Ten strictly correlated electrons in an exponential cloud with an exponential core

In continuous three-dimensional space, ten electrons have a density ρ that is the sum of a part ∝ exp(−2r), holding 4, and a part ∝ exp(−r), holding 6. Pairs at distance d repel with w = 1/d. V is the least mean repulsion of any plan, a joint distribution of the 10 positions with density ρ.

Bounds on V and on integrals are rounded outwards (lower ones down, upper ones up), and percentages come from the printed numbers unless stated otherwise. The tangent's constant term is rounded down.

For a closed-form bound, project each position stereographically to a unit vector X in four dimensions, with r = 1.7 on the equator. Then 1/d = cc′/|X − X′| for c² = 3.4/(2.89 + r²). By its tangent in |X − X′|² near 1.5², 1/|X − X′| is at least 0.7037 + 0.2963 X·X′. The pair sums are squares of Σc and ΣcX less self-terms, and a mean square is at least the squared mean. With ∫ρc ≥ 6.916, ∫ρc² ≤ 5.294 and |∫ρcX| ≥ 0.47, this gives V ≥ ½[0.7037(6.916² − 5.294) + 0.2963(0.47² − 5.294)] ≥ 14.2.

Upper bounds. The mean number N(r) within r is 1, 2, … at r = 0.747, 1.07, 1.36, 1.67, 2.00, 2.40, 2.88, 3.53, 4.60. Cut ρ into 2000 thin shells of equal weight, deal them into 200 equally likely configurations, optimize each one's angles and rotate it at random. Placing electrons at N(r) = t, 1 + t, 2 + t, … for 0 < t < 1 gives V ≤ 14.8272, the zigzag t, 2 − t, 2 + t, 4 − t, 4 + t, … gives 14.7642, and annealing the deal gives 14.7536 (7 s).

Lower bounds. Suppose w ≥ g = u(r) + u(r′) + Σ_{l≤L} K_l(r, r′) P_l(cos θ) at all radii and mutual angles θ, where each kernel K_l is positive semidefinite. Summed over all pairs and self-pairs, its term is a sum of squared multipole moments, which average at least those of ρ (zero for l > 0). So V ≥ 9∫ρu + ½∬ρρK₀ − ½Σ∫ρK_l(r, r). A semidefinite program finds g in 18 radial splines, and interval arithmetic checks it everywhere, lowering it slightly where needed. Gaps to the best plan are relative to its repulsion:
L | unknowns | V ≥ | gap | time | g at r = r′ = 2
0 | 171 | 11.5915 | 21% | 6 s | 0.250
1 | 342 | 14.3661 | 2.6% | 8 s | 0.350 + 0.135 cos θ
2 | 513 | 14.6878 | 0.45% | 8 s | 0.380 + 0.182 cos θ + 0.052 P₂
3 | 684 | 14.7296 | 0.16% | 10 s | 0.393 + 0.206 cos θ + 0.079 P₂ + 0.018 P₃
4 | 855 | no gain | 0.16% | 12 s | 0.393 + 0.206 cos θ + 0.079 P₂ + 0.018 P₃
Terms of g under 0.0005 in size are left out.

So 14.7296 ≤ V ≤ 14.7536. What follows is uncertified. In the best plan, multipole fluctuations account for 15% of the unrounded gap (l = 1), 13% (l = 2) and 15% (l = 3). The rest is any other l, w − g on the plan's pairs, and discretization.

The bound's derivative approximates the Kantorovich potential v = δV/δρ; a trap −v would balance the repulsion. The last three columns are averages over the best plan, for an electron at r and for the count within r:
r | N(r) | ρ | v − v(6.8) | r² × outward force | distance to nearest neighbour | count's variance
0.37 | 0.20 | 0.77 | 3.69 | 0.09 | 1.4 | 0.16
0.59 | 0.60 | 0.52 | 3.51 | 0.31 | 1.4 | 0.24
0.94 | 1.58 | 0.29 | 3.15 | 0.96 | 1.4 | 0.33
1.2 | 2.44 | 0.19 | 2.85 | 1.60 | 1.5 | 0.60
1.5 | 3.45 | 0.12 | 2.52 | 2.39 | 1.6 | 0.28
1.8 | 4.41 | 0.074 | 2.22 | 3.17 | 1.8 | 0.29
2.2 | 5.52 | 0.042 | 1.85 | 4.10 | 2.0 | 0.67
2.6 | 6.45 | 0.025 | 1.54 | 4.91 | 2.2 | 0.48
3.1 | 7.38 | 0.013 | 1.22 | 5.73 | 2.5 | 0.36
3.9 | 8.42 | 0.0054 | 0.810 | 6.68 | 3.1 | 0.67
5.3 | 9.38 | 0.0012 | 0.329 | 7.63 | 4.2 | 0.24
6.8 | 9.79 | 0.00027 | 0 | 8.13 | 5.5 | 0.16

How closely the rounded series for g follow w at r = r′ = 2:
θ | w | L = 1 | L = 2 | L = 4
15° | 1.915 | 0.480 | 0.603 | 0.678
30° | 0.966 | 0.467 | 0.570 | 0.627
45° | 0.653 | 0.445 | 0.522 | 0.555
60° | 0.500 | 0.418 | 0.465 | 0.478
75° | 0.411 | 0.385 | 0.406 | 0.409
90° | 0.354 | 0.350 | 0.354 | 0.354
105° | 0.315 | 0.315 | 0.312 | 0.314
120° | 0.289 | 0.283 | 0.283 | 0.288
150° | 0.259 | 0.233 | 0.255 | 0.258
180° | 0.250 | 0.215 | 0.250 | 0.248

Each program's dual is a relaxed pair distribution. In any plan 10 + 2⟨Σ_{i<j} P_l(cos θ)⟩ is a mean square, but these distributions need to keep it nonnegative only for l ≤ L:
l | L = 1 | L = 2 | L = 4 | plan
1 | 0.1 | 0.1 | 0.2 | 0.2
2 | −29 | 1.7 | 1.1 | 0.8
3 | 21 | −17 | 4 | 5
4 | 35 | 40 | 20 | 21
5 | −3.0 | −4 | 14 | 4
6 | −4 | 23 | 8 | 9

Some of the plan's configurations, as radii and angles from the outermost, with their repulsion before rounding:
5.0 at 0°, 4.4 at 111°, 4.0 at 103°, 2.1 at 68°, 2.1 at 121°, 1.7 at 138°, 1.5 at 47°, 1.3 at 53°, 1.2 at 118°, 0.29 at 95°: repulsion 14.8
5.2 at 0°, 3.8 at 105°, 3.7 at 100°, 2.4 at 71°, 2.2 at 113°, 1.9 at 148°, 1.4 at 38°, 1.2 at 59°, 1.0 at 118°, 0.44 at 99°: repulsion 14.8
6.5 at 0°, 3.4 at 102°, 3.4 at 109°, 2.6 at 75°, 2.3 at 113°, 1.7 at 151°, 1.6 at 35°, 1.2 at 57°, 0.85 at 113°, 0.55 at 84°: repulsion 14.8
6.1 at 0°, 3.5 at 111°, 3.1 at 93°, 2.6 at 107°, 2.5 at 72°, 1.9 at 152°, 1.6 at 33°, 0.99 at 63°, 0.89 at 118°, 0.63 at 93°: repulsion 14.8
5.5 at 0°, 5.1 at 142°, 2.9 at 89°, 2.8 at 87°, 2.0 at 67°, 2.0 at 152°, 1.4 at 25°, 1.4 at 115°, 0.71 at 95°, 0.66 at 93°: repulsion 14.6